A few dressed operators in place of all of T1 and T2: 8 electrons in 8 orbitals of the singlet [B]N with its B–N bond stretched to 3.45 Å

The singlet BH₂N (SMILES [B]N), with its B–N bond stretched from 1.34 to 3.45 Å. It lies in the yz plane. Bond lengths in Å: N–H3 1.01. We keep 8 electrons in 8 delocalized RHF/def2-SVP orbitals, named by their main parts, and freeze the other 6. Filled in the mean field: 1 = σ(N–H3) + σ(B–N), 2 = s(B), 3 = σ(N–H3) − σ(B–N), 4 = px(N). Empty: 5 = py(B), 6 = px(B), 7 = σ*(B–N), 8 = σ*(N–H3).

H = Σ h_pq E_pq + ½ Σ (pq|rs)(E_pq E_rs − δ_qr E_ps), where E_pq = a_p†a_q + b_p†b_q, and a and b annihilate up and down electrons. Our bounds are for this finite model, defined by these rounded integrals, with h_pq = h_qp, (pq|rs) = (qp|rs) = (rs|pq) and all others zero. Repulsion integrals under 12 were replaced by their mean field. All energies are in millihartree.
h11 = −3707, h22 = −2085, h33 = −2957, h44 = −3154, h55 = −1842, h66 = −1853, h77 = −2254, h88 = −2531, h12 = 50, h13 = 11, h17 = 182, h18 = −430, h23 = 141, h27 = −94, h35 = −26, h37 = −512, h38 = −204, h46 = 109, h78 = −21
(11|11) = 704, (11|22) = 151, (11|33) = 473, (11|44) = 566, (11|55) = 147, (11|66) = 149, (11|77) = 261, (11|88) = 638, (22|22) = 476, (22|33) = 208, (22|44) = 151, (22|55) = 460, (22|66) = 459, (22|77) = 395, (22|88) = 138, (33|33) = 461, (33|44) = 470, (33|55) = 201, (33|66) = 202, (33|77) = 298, (33|88) = 446, (44|44) = 628, (44|55) = 149, (44|66) = 152, (44|77) = 262, (44|88) = 516, (55|55) = 480, (55|66) = 430, (55|77) = 374, (55|88) = 135, (66|66) = 477, (66|77) = 373, (66|88) = 137, (77|77) = 396, (77|88) = 236, (88|88) = 659
(13|13) = 82, (14|14) = 81, (17|17) = 27, (18|18) = 123, (23|23) = 20, (25|25) = 96, (26|26) = 96, (27|27) = 74, (34|34) = 33, (37|37) = 102, (38|38) = 68, (48|48) = 25, (56|56) = 25, (57|57) = 20, (67|67) = 20, (78|78) = 12
(11|12) = −30, (11|13) = 61, (11|17) = −40, (11|18) = 94, (11|23) = −38, (11|27) = 12, (11|35) = 13, (11|37) = 152, (11|46) = −33, (11|78) = −16, (22|12) = 15, (22|13) = −23, (22|17) = 16, (22|23) = 29, (22|37) = −98, (22|46) = 19, (22|78) = 12, (33|13) = −27, (33|17) = −44, (33|18) = 52, (33|23) = −27, (33|27) = 12, (33|37) = 120, (33|38) = 54, (33|46) = −21, (33|78) = 14, (44|12) = −18, (44|13) = −12, (44|17) = −51, (44|18) = 114, (44|23) = −34, (44|27) = 12, (44|37) = 151, (44|38) = 64, (44|46) = −38, (55|12) = 16, (55|13) = −22, (55|17) = 15, (55|23) = 24, (55|37) = −89, (55|46) = 17, (66|12) = 15, (66|13) = −22, (66|17) = 14, (66|23) = 24, (66|37) = −88, (66|46) = 20, (66|78) = 12, (77|13) = −34, (77|18) = 32, (77|27) = 20, (77|37) = −34, (77|38) = 24, (77|78) = 14, (88|12) = −29, (88|13) = 84, (88|17) = −18, (88|18) = 42, (88|23) = −36, (88|35) = 12, (88|37) = 141, (88|46) = −30, (88|78) = −15
(13|17) = 34, (13|18) = −23, (13|38) = −36, (14|34) = −25, (14|47) = −16, (14|48) = 32, (17|18) = −25, (17|37) = −32, (17|38) = −15, (18|37) = 28, (18|38) = 60, (18|78) = 13, (23|27) = −32, (23|37) = −21, (34|47) = 16, (37|38) = 24, (37|46) = −17, (38|78) = 25

Can we bound the energy E of the lowest singlet to within 2 with a few well-chosen sums of cubic operators? The variational 2-RDM (two-electron reduced density matrix) lower bound, or bootstrap, is a semidefinite program. Its unknowns are the one- and two-body moments (expectation values), and it minimizes ⟨H⟩ under conditions that the true state meets. The moments that it finds, the minimizer, need not be those of any state. They can be taken real, and averaged over spin rotations and the changes of orbitals' signs that leave H unchanged. We start with the sum rules ⟨N⟩ = 8, ⟨E_pq N⟩ = 8⟨E_pq⟩ and ⟨S²⟩ = 0, and with ⟨O†O⟩ ≥ 0 for every O that removes two electrons (the P condition), adds two (Q) or moves one (G). The three-index conditions T1 and T2 are large, so we impose them only on a few chosen operators, such as eigenvectors of their matrices at the current minimizer. Each can give a separate inequality, or a row of a small matrix, which covers their combinations too. At each step we try further conditions, shortlist them by their results, and from that list keep the cheapest that meets the target, or else the cheapest that gains at least half as much as the best.

For orbital 1, say, α1 = a1†a1, β1 = b1†b1, α1′ = 1 − α1, n1 = E11, q1 = n1 − 1, S1 is its spin, and z1 projects on zero occupation. A configuration lists the number of electrons in each orbital. The upper bound comes from a trial state, here the lowest singlet eigenvector, at −14053.68. Its main configurations, with their weights rounded down, are 22210010 80.4%, 22110020 11.3%, 20210210 2.6%, 20212010 2.5%, 12210011 0.40%, 20110220 0.37%. Numbers are computed in floating point unless they are called proved. Proved bounds are rounded outwards. Unproved energies and gains can be off by 1 in their last digit, as we round them so that they add up. Working uses the printed numbers, an expectation value given without working uses the unrounded moments, and a 0 may be a small number rounded.

Step 1. P, Q and G give −14073.14, which leaves a gap of 19.46. We show a few of the moments, rounded, in units of 10⁻³. We mostly pick ones that differ a lot from the trial state's, or that a test below depends on.
moment | meaning | trial state | minimizer
n6 | electrons in px(B) | 65 | 482
z2 | s(B) empty | 61 | 99
S2·S4 | spin correlation of s(B) and px(N) | 0 | −59
S4·S6 | spin correlation of px(N) and px(B) | 0 | −291
S4·S7 | spin correlation of px(N) and σ*(B–N) | −651 | −286
E73 | an electron from orbital 3 to σ*(B–N) | 326 | 456
E72² | a pair from s(B) to σ*(B–N) | 2 | −195
Against the trial state, the minimizer changes the terms of H that move no electrons by +91.3. Among the others, it saves most on moving an electron from orbital 3 to σ*(B–N) (−61.1).

Erdahl's T1 condition is ⟨O†O + OO†⟩ ≥ 0 for any sum O of products of three annihilators. The three-body terms cancel. T2 is like T1, but for products of a creator followed by two annihilators.
We count one eigenvector for each spin multiplet, and mark the quartets with a star. T1's lowest eigenvalues are −38, −35, −32, −27, −25, −19, −14, −12, −10, −9.4, −8.3*, −8.1. T2's lowest eigenvalues are −57*, −48, −41*, −41, −39, −38, −31*, −28*, −25, −23, −22, −21*. The lowest eigenvector of T2 begins 0.81 a2†b4b2 + 0.44 a6†b6b4 + 0.29 a7†b7b4 − 0.11 a3†b7b4 + 0.09 a7†b4b3. These terms carry 95% of its weight, and on their own give ⟨O†O + OO†⟩ = −47.

To find the numbered tests, we scan thousands of simple three-index inequalities at the minimizer, and pick a few that it breaks, favouring short ones with a large estimated gain.

(1) This tests a diagonal element of T2 on s(B) and px(N), with u = b2†a2a4, writing (u,v) for ⟨u†v + vu†⟩.
(u,u) = ⟨α2β2′α4 + α2′β2α4′⟩ = ⟨α2′ − α2′β2′ − α2′α4 + β2′α4⟩ = 105 − 99 − 56 + 17 = −33, which is impossible. The trial state gives 0.1.

T2′ extends T2 by letting each of its two squares add its own single annihilators, on any of the same orbitals, to O. Three sets in braces give the orbitals for each of O's three factors. Eigenvectors halfway to the trial state are taken at the mean of its moments and the minimizer's. Hastings's perturbative operators are [T, a_p] for empty p and [T†, a_p] for filled p, where T = ½ Σ (pi|qj) E_pi E_qj/(ε_i + ε_j − ε_p − ε_q), over filled i, j and empty p, q, has the double excitations of first-order perturbation theory, and ε is the diagonal of the Fock matrix.
A condition's cost is its number of Lagrange multipliers: one for an equation or inequality, and r(r + 1)/2 for each spin block with r rows, which makes 6304 for P, Q and G. Its gain is the rise in the bound when we add it and solve again.
To search for good orbitals for a type of condition, we estimate the gains of many choices, solve with up to three of the most promising, and list the best. Other candidates may just take the orbitals of a numbered test. In all we solve with 13 conditions, and list 12.
condition | cost | gain
lowest T1 eigenvector | 1 | 1.09
lowest T2 eigenvector | 1 | 4.52
T2 on {2}†{2}{4} | 4 | 3.01
10 lowest T1 eigenvectors as separate inequalities | 10 | 3.98
10 lowest T2 eigenvectors as separate inequalities | 10 | 5.30
20 lowest T2 eigenvectors as separate inequalities | 20 | 5.32
10 lowest T2 eigenvectors as one matrix | 31 | 5.65
10 lowest T1 eigenvectors halfway to the trial state as one matrix | 46 | 4.20
10 lowest T1 eigenvectors as one matrix | 55 | 4.34
T2 on {2}†{2,4,7}{4,6,7} | 126 | 4.72
T2′ on the commutators [H, a_p] | 300 | 1.40
T2′ on the perturbative operators | 300 | 0.25
We keep the lowest T2 eigenvector, and the gap falls to 14.94.

Step 2.
moment | meaning | trial state | minimizer
q7 | excess electrons in σ*(B–N) | 125 | −241
z2 | s(B) empty | 61 | 89
S4·S6 | spin correlation of px(N) and px(B) | 0 | −237
E73 | an electron from orbital 3 to σ*(B–N) | 326 | 430
E72n7 | an electron from s(B) to σ*(B–N), times electrons in σ*(B–N) | 13 | −55

T1's lowest eigenvalues are −24, −18, −16, −13, −12, −11, −11, −10, −9.8, −9.8, −8.6, −8.6. T2's lowest eigenvalues are −31, −29, −26, −25*, −24*, −23, −23, −21*, −20*, −19, −18, −17*. The lowest eigenvector of T2 begins 0.58 a2†b2a2 + 0.21 a4†b6a2 − 0.19 a3†a7b2 + 0.18 a2†b6a6 + 0.17 a6†a6b2. These terms carry 48% of its weight, and on their own give ⟨O†O + OO†⟩ = 306, so the small terms are what makes it negative.

(2) This tests the amplitude for moving an electron from s(B) to σ*(B–N) with the T2 operators u = b2†a2b7, v = b2†a7b7 and w = α6a2.
(u,u) = ⟨α2β2′β7 + α2′β2β7′⟩ = ⟨α2′ − α2′β2′ − α2′β7 + β2′β7⟩ = 91 − 89 − 58 + 59 = 3
(v,v) = ⟨β2′α7β7 + β2α7′β7′⟩ = ⟨1 − β2′ − α7 − β7 + β2′α7 + β2′β7 + α7β7⟩ = 1000 − 91 − 379 − 379 + 58 + 59 + 97 = 365
(w,w) = ⟨α2α6 + α2′α6⟩ = ⟨α6⟩ = 196
(u,v) = ⟨−a7†a2 + a7†a2β2′ + a7†a2β7⟩ = −20 + (−7) + (−27) = −54
(u,w) = ⟨−b7†b2α6⟩ = −27
(v,w) = 0
For O = 8u + v + w, (O,O) = 64(3) + 365 + 196 + 16(−54) + 16(−27) + 2(0) = −543, which is impossible. The trial state gives 53.

We solve with 11 conditions, and list 10.
condition | cost | gain
lowest T1 eigenvector | 1 | 0.23
lowest T2 eigenvector | 1 | 1.25
(2) alone | 1 | 0.26
10 lowest T1 eigenvectors as separate inequalities | 10 | 1.61
10 lowest T2 eigenvectors as separate inequalities | 10 | 1.42
20 lowest T1 eigenvectors as separate inequalities | 20 | 1.94
10 lowest T2 eigenvectors as one matrix | 31 | 1.72
10 lowest T2 eigenvectors in one matrix with those kept | 36 | 1.73
10 lowest T1 eigenvectors as one matrix | 55 | 2.02
T1 on {4}{7,8}{1,3,4,6,8} | 181 | 2.28
We keep the lowest T2 eigenvector, and the gap falls to 13.69.

Step 3.
moment | meaning | trial state | minimizer
q7 | excess electrons in σ*(B–N) | 125 | −229
S3·S4 | spin correlation of orbital 3 and px(N) | −92 | −45
S4·S6 | spin correlation of px(N) and px(B) | 0 | −232
E73 | an electron from orbital 3 to σ*(B–N) | 326 | 430
E72² | a pair from s(B) to σ*(B–N) | 2 | −131

T1's lowest eigenvalues are −15, −14, −12*, −12*, −11, −11, −10, −7.8, −7.4, −6.6*, −5.6, −5.5. T2's lowest eigenvalues are −22, −19*, −17*, −17, −15*, −14, −13*, −13, −12, −11*, −11, −11. The lowest eigenvector of T2 begins 0.60 a2†a7b2 + 0.33 b2†b7b2 − 0.31 a2†b2a2 − 0.27 a2†b7a2 − 0.16 a2†a3b2. These terms carry 66% of its weight, and on their own give ⟨O†O + OO†⟩ = 113.

(3) This tests the amplitude for moving an electron from orbital 3 to σ*(B–N) with the T1 operators u = a3b4a8, v = b4a7a8 and w = b1a3a4.
(u,u) = ⟨α3β4α8 + α3′β4′α8′⟩ = ⟨α3′ − α3′β4 − α3′α8 + β4α8⟩ = 51
(v,v) = ⟨β4α7α8 + β4′α7′α8′⟩ = ⟨1 − β4 − α7 − α8 + β4α7 + β4α8 + α7α8⟩ = 396
(w,w) = ⟨β1α3α4 + β1′α3′α4′⟩ = ⟨α4 + β1′α3′ − β1′α4 − α3′α4⟩ = 470
(u,v) = ⟨a7†a3 − a7†a3β4 − a7†a3α8⟩ = 146
(u,w) = ⟨−a8†b4†b1a4⟩ = 27
(v,w) = 0
For O = 16u − 6v − w, (O,O) = 256(51) + 36(396) + 470 − 192(146) − 32(27) + 12(0) = −1114, which is impossible. The trial state gives 866. Mixing in 1114/1980 ≈ 56% of the trial state would repair it, so alone it can close at most that much of the gap.

condition | cost | gain
(3) alone | 1 | 0.63
10 lowest T1 eigenvectors as separate inequalities | 10 | 1.55
10 lowest T2 eigenvectors as separate inequalities | 10 | 0.86
10 lowest T2 eigenvectors as one matrix | 30 | 1.06
10 lowest T1 eigenvectors as one matrix | 34 | 2.13
10 lowest T1 eigenvectors halfway to the trial state as one matrix | 34 | 2.46
10 lowest T2 eigenvectors in one matrix with those kept | 42 | 1.42
20 lowest T2 eigenvectors as one matrix | 119 | 1.73
T1 on {4}{1,3,8}{1,7,8} | 126 | 2.10
20 lowest T1 eigenvectors as one matrix | 135 | 2.45
T2′ on the perturbative operators | 300 | 0.88
We keep the 10 lowest T1 eigenvectors as separate inequalities, and the gap falls to 12.14.

Step 4.
moment | meaning | trial state | minimizer
n6 | electrons in px(B) | 65 | 366
q4 | excess electrons in px(N) | −3 | 52
q4n8 | excess electrons in px(N) times electrons in σ*(N–H3) | 0 | −7
S4·S6 | spin correlation of px(N) and px(B) | 0 | −223
E73 | an electron from orbital 3 to σ*(B–N) | 326 | 423
Against the trial state, the minimizer changes the terms of H that move no electrons by +75.0. Among the others, it saves most on moving an electron from orbital 3 to σ*(B–N) (−51.4).

T1's lowest eigenvalues are −13, −12, −9.4, −7.6, −7.1*, −6.5, −6.2, −6.1, −5.8*, −5.4, −4.4, −3.7. T2's lowest eigenvalues are −20, −18*, −16, −14*, −13*, −12*, −12, −12, −11*, −11, −10*, −10. The lowest eigenvector of T2 begins 0.66 a2†a7b2 − 0.33 a2†b7a2 + 0.33 b2†b7b2 − 0.22 a2†a3b2 + 0.12 b4†b4b2. These terms carry 72% of its weight, and on their own give ⟨O†O + OO†⟩ = 16.

(4) This tests the amplitude for moving an electron from px(N) to px(B) with the T1 operators u = a4b4a8, v = a4b6a8 and w = b4a6a8.
(u,u) = ⟨α4β4α8 + α4′β4′α8′⟩ = ⟨1 − α4 − β4 − α8 + α4β4 + α4α8 + β4α8⟩ = 1
(v,v) = ⟨α4β6α8 + α4′β6′α8′⟩ = ⟨1 − α4 − β6 − α8 + α4β6 + α4α8 + β6α8⟩ = 454
(w,w) = ⟨β4α6α8 + β4′α6′α8′⟩ = ⟨1 − β4 − α6 − α8 + β4α6 + β4α8 + α6α8⟩ = 456
(u,v) = ⟨−b6†b4 + b6†b4α4 + b6†b4α8⟩ = 37
(u,w) = ⟨a6†a4 − a6†a4β4 − a6†a4α8⟩ = −37
(v,w) = ⟨−a4†b6†b4a6⟩ = −149
For O = 16u − v + w, (O,O) = 256(1) + 454 + 456 − 32(37) + 32(−37) − 2(−149) = −904, which is impossible. The trial state gives 27.8.

We solve with 11 conditions, and list 10.
condition | cost | gain
lowest T2 eigenvector | 1 | 0.35
(4) alone | 1 | 0.08
10 lowest T1 eigenvectors as separate inequalities | 10 | 0.43
10 lowest T2 eigenvectors as separate inequalities | 10 | 0.84
20 lowest T1 eigenvectors as separate inequalities | 20 | 0.48
10 lowest T2 eigenvectors as one matrix | 30 | 0.90
10 lowest T1 eigenvectors as one matrix | 39 | 0.58
10 lowest T2 eigenvectors in one matrix with those kept | 42 | 1.31
10 lowest T1 eigenvectors in one matrix with those kept | 135 | 1.38
T1 on {1,4}{1,8}{1,3,7,8} | 238 | 1.17
We keep the 10 lowest T2 eigenvectors as separate inequalities, and the gap falls to 11.30.

Step 5. The unit is now 10⁻⁴.
moment | meaning | trial state | minimizer
q7 | excess electrons in σ*(B–N) | 1254 | −1874
z2 | s(B) empty | 605 | 796
S2·S7 | spin correlation of s(B) and σ*(B–N) | 1 | −75
S4·S6 | spin correlation of px(N) and px(B) | 0 | −2058
E73 | an electron from orbital 3 to σ*(B–N) | 3255 | 4256

T1's lowest eigenvalues are −138, −106, −102, −75, −71, −63*, −58, −50, −48*, −46, −43, −40. T2's lowest eigenvalues are −206, −176, −169, −160*, −146*, −144, −132*, −129, −126, −123, −111, −107*. The lowest eigenvector of T2 begins 0.65 a2†b4a4 + 0.21 a6†a5b4 − 0.21 a2†b2a2 + 0.20 a3†b4a4 − 0.20 b8†b6b4. These terms carry 59% of its weight, and on their own give ⟨O†O + OO†⟩ = 364.

(5) This tests a diagonal element of T2 on s(B) and σ*(B–N), with u = b2†a2a7.
(u,u) = ⟨α2β2′α7 + α2′β2α7′⟩ = ⟨α2′ − α2′β2′ − α2′α7 + β2′α7⟩ = 815 − 796 − 515 + 465 = −31, which is impossible. The trial state gives 4.7.

We solve with 11 conditions, and list 10.
condition | cost | gain
lowest T1 eigenvector | 1 | 0.04
(5) alone | 1 | 0.04
10 lowest T1 eigenvectors as separate inequalities | 10 | 0.63
10 lowest T2 eigenvectors as separate inequalities | 10 | 0.36
10 lowest T2 eigenvectors halfway to the trial state as one matrix | 31 | 0.92
10 lowest T2 eigenvectors as one matrix | 34 | 0.49
10 lowest T1 eigenvectors as one matrix | 39 | 0.89
T2 on {1,3,8}†{5}{7,8} | 99 | 0.15
10 lowest T1 eigenvectors in one matrix with those kept | 135 | 1.60
10 lowest T2 eigenvectors in one matrix with those kept | 136 | 1.45
We keep the 10 lowest T2 eigenvectors halfway to the trial state as one matrix, and the gap falls to 10.38.

Step 6.
moment | meaning | trial state | minimizer
q7 | excess electrons in σ*(B–N) | 1254 | −1986
z2 | s(B) empty | 605 | 773
S2·S4 | spin correlation of s(B) and px(N) | −4 | −50
S4·S6 | spin correlation of px(N) and px(B) | 0 | −1851
E73 | an electron from orbital 3 to σ*(B–N) | 3255 | 4280

T1's lowest eigenvalues are −138, −122, −105, −93, −77, −70, −69, −65*, −55, −53, −42, −36*. T2's lowest eigenvalues are −180*, −179*, −166, −153*, −150, −132, −131, −108, −104, −103*, −95*, −94.

(6) This tests the amplitude for moving an electron from s(B) to σ*(B–N) with the T2 operators u = b2†a2a4, v = b2†a4a7 and w = b7†a2a4.
(u,u) = ⟨α2β2′α4 + α2′β2α4′⟩ = ⟨α2′ − α2′β2′ − α2′α4 + β2′α4⟩ = −13, which is already impossible
(v,v) = ⟨β2′α4α7 + β2α4′α7′⟩ = ⟨1 − β2′ − α4 − α7 + β2′α4 + β2′α7 + α4α7⟩ = 1416
(w,w) = ⟨α2α4β7′ + α2′α4′β7⟩ = ⟨α4 − α2′α4 + α2′β7 − α4β7⟩ = 1843
(u,v) = ⟨a7†a2 − a7†a2β2′ − a7†a2α4⟩ = 185
(u,w) = ⟨b7†b2α2′ − b7†b2α4⟩ = −154
(v,w) = ⟨a7†b7†b2a2⟩ = −604
For O = 20u − 2v + w, (O,O) = 400(−13) + 4(1416) + 1843 − 80(185) + 40(−154) − 4(−604) = −16237, which is impossible. The trial state gives 356.

We solve with 11 conditions, and list 10.
condition | cost | gain
(6) alone | 1 | 0.17
10 lowest T1 eigenvectors as separate inequalities | 10 | 0.64
10 lowest T2 eigenvectors as separate inequalities | 10 | 0.50
10 lowest T2 eigenvectors halfway to the trial state as one matrix | 30 | 0.93
10 lowest T2 eigenvectors as one matrix | 31 | 0.64
10 lowest T1 eigenvectors as one matrix | 46 | 0.91
10 lowest T1 eigenvectors halfway to the trial state as one matrix | 46 | 1.00
T1 on {8}{1,3,7}{1,3,4,7} | 141 | 0.35
10 lowest T1 eigenvectors in one matrix with those kept | 146 | 1.46
10 lowest T2 eigenvectors in one matrix with those kept | 276 | 2.05
We keep the 10 lowest T1 eigenvectors in one matrix with those kept, and the gap falls to 8.92.

We stop here, at our limit of six steps.

These six additions cost 199, and fall short of the target. Leaving out each addition in turn would lose 3.79, 0.00, 0.00, 1.73, 1.38 and 1.46. For comparison, P, Q and G would leave 10.12 with all of T1 at a cost of 15792, or 0.88 with all of T2′ at a cost of 164856.

For the conditions that we kept, the Lagrange multipliers write H as a constant plus terms with nonnegative expectation values (a sum-of-squares certificate, too long to print). Rounding them and the trial state, checking in exact arithmetic and rounding the result outwards proves −14062.61 ≤ E ≤ −14053.67.
Evaluating the certificate in the trial state shows where the remaining gap is, rounded so as to add up: 0.74 in P, 2.06 in Q, 3.24 in G, 0.26 in step 1's addition, 0.83 in step 4's addition, 0.35 in step 5's addition and 1.44 in step 6's addition. The other conditions have under 0.01 each.